Bounds on the charge gap of a C₁₂H₁₂ hydrocarbon with one square in the Hubbard model

The molecule is C₁₂H₁₂, with the SMILES C=CC=CC(=C)C(=C)C1=CC=C1. Its 12 carbons, numbered in that order, have one π orbital each, and the 12 bonds are 1–2–3–4–5–6, 7–8, 9–10–11–12, 5–7, 7–9 and 9–12. The Hamiltonian is H = −t Σ hᵢⱼ + U Σ nᵢ↑nᵢ↓, where hᵢⱼ = Σσ (c†ᵢσ cⱼσ + h.c.) hops along a bond. Here t = 1 and U = 3, so energies are in units of t.

E(N) is the lowest energy of this finite lattice model with N π electrons and any spin. We bound Δ = E(13) + E(11) − 2E(12), the model's ionization energy less its electron affinity.

Bounds are rounded outwards (lower ones down, upper ones up). Differences and percentages come from the printed numbers.

The Hückel levels are ±2.304, ±1.875, ±1.478, ±0.900, ±0.426 and 0 (twice), so 12 free electrons leave an open shell, with two in the two orbitals at 0. The graph is bipartite, so particle–hole symmetry gives E(13) = E(11) + 3.

energy | N = 11 | N = 12 | N = 13 | second difference
free electrons | −13.966 | −13.966 | −13.966 | 0.000
least interaction energy | 0 | 0 | 3 | 3
best determinant found (upper bounds) | −7.539 | −6.779 | −4.539 | 1.480
Lanczos vector (upper bounds) | −8.619 | −7.836 | −5.619 | 1.434

The Lanczos vectors have spins 1/2, 0 and 1/2. To prove Δ > 0, lower bounds on E(11) and E(13) must add up to more than 2×(−7.836) = −15.672. For each N we minimize ⟨H⟩ over moments for which ⟨A†B⟩ is a positive semidefinite matrix and ⟨A†(Σnᵢ − N)⟩ = 0, averaging over the symmetry (10↔12), and verify the dual solution in interval arithmetic. For N = 11 and 13 every multiplet has a member with total Sᶻ = ½, so that is fixed too. Rung 0 draws A and B from 1, cᵢσ, nᵢ, nᵢ↑nᵢ↓, cᵢ↑cᵢ↓ and the spins Sᵢ, and each later rung adds a family, all together with adjoints, spin-rotated images and i ↔ j.

rung | added | most moments | seconds | E(11) ≥ | E(12) ≥ | E(13) ≥ | Δ ≥ | Δ ≤
0 | – | 758 | 1.9 | −13.967 | −13.967 | −10.967 | −9.262 | 13.696
1 | nᵢ↓cᵢ↑ on the 12 atoms | 1092 | 2.5 | −9.835 | −8.768 | −6.835 | −0.998 | 3.298
2 | Sᶻᵢcⱼ↑ + S⁻ᵢcⱼ↓ on the 12 bonds | 2221 | 15 | −9.237 | −8.182 | −6.237 | 0.198 | 2.126
3 | Sᶻᵢcₖ↑ + S⁻ᵢcₖ↓ on the 13 pairs i, k two bonds apart | 4388 | 64 | −8.992 | −7.983 | −5.992 | 0.688 | 1.728

Rung 2 is the first to prove Δ > 0. By the last, 12 electrons are favoured over both 11 and 13 for every chemical potential between −7.836 + 8.992 = 1.156 and −5.992 + 7.836 = 1.844. The last brackets on the three energies are 0.373, 0.147 and 0.373 wide, which makes that on Δ 1.040 wide, or 73% of the trial states' |Δ|.

Rung 2 gives these bounds when it is told less about the sector.

rung 2 with | E(11) ≥ | E(12) ≥ | E(13) ≥ | Δ ≥ | Δ ≤
no condition on Sᶻ | −9.263 | −8.182 | −6.263 | 0.146 | 2.126
only ⟨Σnᵢ⟩ = N | −9.263 | −8.182 | −6.263 | 0.146 | 2.126

These are some of the last rung's uncertified moments, with the symmetry-averaged trial states' in brackets.

moment | N = 11 | N = 12 | N = 13
⟨n₁⟩ | 0.929 (0.985) | 1.000 (1.000) | 1.071 (1.015)
⟨n₂⟩ | 0.936 (0.989) | 1.000 (1.000) | 1.064 (1.012)
⟨n₃⟩ | 0.906 (0.973) | 1.000 (1.000) | 1.094 (1.027)
⟨n₄⟩ | 0.906 (0.979) | 1.000 (1.000) | 1.094 (1.021)
⟨n₅⟩ | 0.910 (0.952) | 1.000 (1.000) | 1.090 (1.048)
⟨n₆⟩ | 0.904 (0.939) | 1.000 (1.000) | 1.096 (1.061)
⟨n₇⟩ | 0.896 (0.862) | 1.000 (1.000) | 1.104 (1.138)
Σ⟨nᵢ↑nᵢ↓⟩ | 1.035 (1.170) | 1.359 (1.386) | 2.035 (2.170)

For other values of U rung 2 gives:

U | E(11) | E(12) | E(13) | Δ ≥ | trial Δ | Δ ≤
1 | [−11.888, −11.744] | [−11.551, −11.440] | [−10.888, −10.744] | 0.104 | 0.392 | 0.614
2 | [−10.372, −9.977] | [−9.653, −9.417] | [−8.372, −7.977] | 0.090 | 0.880 | 1.352
4 | [−8.369, −7.613] | [−7.036, −6.617] | [−4.369, −3.613] | 0.496 | 2.008 | 2.846
8 | [−6.352, −5.400] | [−4.340, −3.901] | [1.648, 2.600] | 3.098 | 5.002 | 5.880
16 | [−4.878, −3.894] | [−2.354, −2.065] | [11.122, 12.106] | 10.374 | 12.342 | 12.920